Band bottom of a hexagonal array of antidots with plane group p6

A particle in the infinite continuum has H = −∇²/(4π²) + V. The cell is spanned by two unit vectors 120° apart. With centres in fractional coordinates, V = 1.5 in discs of radius 0.08 centred at (0.05, 2/3), (1/3, 23/60), (23/60, 0.05), (37/60, 0.95), (2/3, 37/60) and (0.95, 1/3); and V = 0 elsewhere. Bound its least energy E₀.

Bounds are rounded outwards (lower ones down, upper ones up), and each term in a sum's upper bound is rounded up. Percentage widths come from the printed numbers.

The discs fill f = 6×π×0.08²/(√3/2) ≈ 0.1392998 of the cell. So ⟨V⟩ ≈ 0.2089497, its variance is σ² ≈ 0.26976, and 0 ≤ E₀ ≤ 0.2090. Wave vectors are listed in the reciprocal basis, so exp(2πi G·r) is periodic for integers G = (h, j), and |G|² = (4/3)[h² + hj + j²]. The ground state is periodic, and every wave but the constant has kinetic energy t = |G|² ≥ 4/3. Temple's bound is ⟨V⟩ − σ²/(4/3 − ⟨V⟩) ≥ −0.031, no better than min V. Capping all those t at 4/3 lowers H to 4/3 + V minus 4/3 times the projector on the constant. So E is a lower bound if 4/3 + V − E is positive, with harmonic mean at least 4/3. At E = 0.102 that mean is 1/(0.1392998/(4/3 + 1.398) + 0.8607002/(4/3 − 0.102)) ≈ 1.333335.

The Fourier coefficients are V(G) = V f F S, where F = 2J₁(x)/x at x = 2π|G| × radius, and S is the mean of exp(−2πi G·r) over the centres. Let w sum |V(G)|² over a set of equivalent G, so that by Parseval the w total σ². Off the constant, H ≥ t, so by the Schur complement any E below 4/3 with Σ w/(t − E) ≤ ⟨V⟩ − E is a lower bound. Try E = 0.1797, with F and w calculated from unrounded values:

G | count | t | x | F | S | w | w/(t − 0.1797) ≤
(1, 0) | 6 | 4/3 | 0.58 | 0.958 | −0.097 | 0.00228 | 0.00198
(1, 1) | 6 | 4 | 1.01 | 0.879 | −0.443 | 0.039732 | 0.01041
(2, 0) | 6 | 16/3 | 1.16 | 0.841 | 0.138 | 0.00352 | 0.00069
(1, 2) | 6 | 28/3 | 1.54 | 0.733 | −0.310 | 0.0135 | 0.00148
(2, 1) | 6 | 28/3 | 1.54 | 0.733 | 0.487 | 0.03342 | 0.00366
(3, 0) | 6 | 12 | 1.74 | 0.666 | 0.725 | 0.06110 | 0.00517
(2, 2) | 6 | 16 | 2.01 | 0.573 | −0.386 | 0.0128 | 0.00081
(1, 3) | 6 | 52/3 | 2.09 | 0.544 | −0.341 | 0.00898 | 0.00053
(3, 1) | 6 | 52/3 | 2.09 | 0.544 | −0.009 | 6.46×10⁻⁶ | 0.00001

The remaining 0.0944, or 35% of σ², has t ≥ 64/3 and adds at most 0.00447. The total, 0.02921, is under ⟨V⟩ − E ≥ 0.02924, so E₀ ≥ 0.1797, which beats 0.102.

Now keep all waves below t = Λ, and write [g] for a function's matrix in them. Schur's bound subtracts ([V²] − [V]²)/(Λ − E) from [V]. Capping the kinetic energy at Λ replaces [V] by [1/(Λ + V − E)]⁻¹ − Λ + E, since a positive g is at least [1/g]⁻¹. Either way, E is a lower bound if t plus that matrix has no eigenvalue below E.

waves | Λ | Ritz (upper) | Schur | capped | width/(⟨V⟩ − E₀) | time
1 | 4/3 | 0.21 | 0.00 | 0.10 | 469% | 2 ms
7 | 4 | 0.207 | 0.138 | 0.155 | 222% | 3 ms
19 | 28/3 | 0.197 | 0.174 | 0.177 | 85% | 3 ms
73 | 28 | 0.1860 | 0.1840 | 0.1840 | 8.5% | 8 ms
199 | 76 | 0.18567 | 0.18510 | 0.18511 | 2.4% | 44 ms
595 | 676/3 | 0.18550 | 0.18539 | 0.18539 | 0.47% | 0.7 s

So 0.18539 ≤ E₀ ≤ 0.18550. The table's percentages take ⟨V⟩ − E₀ as 0.0234497. From 73 waves on, the width falls about as Λ^−1.4. The Ritz state has kinetic energy 0.021, and 11% of its weight in the discs, which fill 14%.

Second-order perturbation theory has Σw/t ≈ 0.00171 + 0.00993 + 0.00066 + 0.00145 + 0.00358 + 0.00509 + 0.00080 + 0.00052 + 4×10⁻⁷, plus at most 0.00443. Its energy, in [0.1807, 0.1853], is provably too low.

At other strengths:

V scaled by | ⟨V⟩ | capped, one wave | E₀ from 199 waves
−1 | −0.2089 | −0.6177 | [−0.23738, −0.23660]
0.25 | 0.0522 | 0.0417 | [0.05064, 0.05069]
1 | 0.2089 | 0.1020 | [0.18511, 0.18567]
4 | 0.8358 | 0.1552 | [0.5380, 0.5436]